Temple and Schur bounds for Ni₂Cu₂ as a butterfly

Sites 1, 2 are Ni²⁺ (s = 1); sites 3, 4 are Cu²⁺ (s = 1/2). H = Σ J Sᵢ·Sⱼ over 5 bonds (model values, cm⁻¹):
J = 20 on 1–4, 2–3
J = 18 on 2–4
J = 16 on 1–3
J = −4 on 1–2
Bound E(S), the lowest energy of total spin S, and find the ground state's spin.

Bounds are rounded outwards (lower ones down, upper ones up), and the squared elements w and the terms of Schur's sum are rounded up. Errors and differences come from the printed numbers.

With S(…) summing spins, H is H₀ = −4 S₁·S₂ + 18 S(1,2)·S(3,4) plus V = −2 S₁·S₃ + 2 S₁·S₄ + 2 S₂·S₃. If S(1,2) and S(3,4) have spins a and b, H₀ has Kambe's levels ε = −11 a(a+1) − 9 b(b+1) + 9 S(S+1) + 8. Piece by piece,
  −2 S₁·S₃ ≥ −2×1×(1/2) = −1
  2 S₁·S₄ ≥ −2×(1/2)×(1 + 1) = −2
  2 S₂·S₃ ≥ −2×(1/2)×(1 + 1) = −2
So V ≥ −1 − 2 − 2 = −5.

By Weyl, a sector's nth level is at least its nth ε − 5; ρ is this bound for n = 2. Its first Kambe state has ⟨H⟩ = η ≥ E, where each bond of V adds J × projection factors × the dot product of the groups it joins. V's squared elements w to other states follow from 6j symbols, and only nonzero ones are listed. Temple gives E ≥ η − Σw/(ρ − η) if η < ρ. The Schur complement gives E ≥ L if L < ρ and Σ w/(ε − 5 − L) ≤ η − L.

S = 1, 4 multiplets: (a, b) = (2, 1) at ε = −58, (1, 1) at −14, (1, 0) at 4, (0, 1) at 8.
  η = −58 − 2×(1/2)×(1/2)×(−3) + 2×(1/2)×(1/2)×(−3) + 2×(1/2)×(1/2)×(−3) = −59.5, and ρ = −19.
  To (1, 1) at −14: w = (−2 + 2 − 2)²×5/48 < 0.4167
  To (1, 0) at 4: w = (−2 − 2 − 2)²×5/24 = 7.5
  Temple: E ≥ −59.5 − 7.9167/40.5 ≥ −59.696.
  Schur: L = −59.639 works, as 0.4167/40.639 + 7.5/58.639 ≤ 0.0103 + 0.128 = 0.1383 ≤ 0.139.

S = 0, 2 multiplets: (a, b) = (1, 1) at ε = −32, (0, 0) at 8.
  η = −32 − 2×(1/2)×(1/2)×(−2) + 2×(1/2)×(1/2)×(−2) + 2×(1/2)×(1/2)×(−2) = −33, and ρ = 3.
  To (0, 0) at 8: w = (−2 − 2 − 2)²×1/2 = 18
  Temple: E ≥ −33 − 18/36 ≥ −33.500.
  Schur: L = −33.494 works, as 18/36.494 ≤ 0.4933 ≤ 0.494.

Diagonalization certifies −59.628115 ≤ E(1) ≤ −59.628114. Errors from that upper end, relative to η − E ≈ −59.5 + 59.628114 = 0.128114, with Schur and Ritz keeping the lowest Kambe states exactly:
  Weyl: ≥ −63 (2632%)
  Temple: ≥ −59.696 (53%)
  1 state: ≥ −59.639 (8.5%), ≤ −59.5 (100%)
  2 states: ≥ −59.6382 (7.9%), ≤ −59.509 (93%)
  3 states: ≥ −59.628124 (<0.01%), ≤ −59.62799 (0.097%)
With the true second level, about −14.57, in place of ρ, Temple's formula would give −59.5 − 7.9167/44.93 ≈ −59.676, an error of 37%.

For other spins Weyl gives E(2) ≥ −27 from (2, 1), E(3) ≥ 27 from (2, 1). So S = 1 is lowest, by between −33.494 + 59.628114 = 26.134114 and −33 + 59.628115 = 26.628115 cm⁻¹.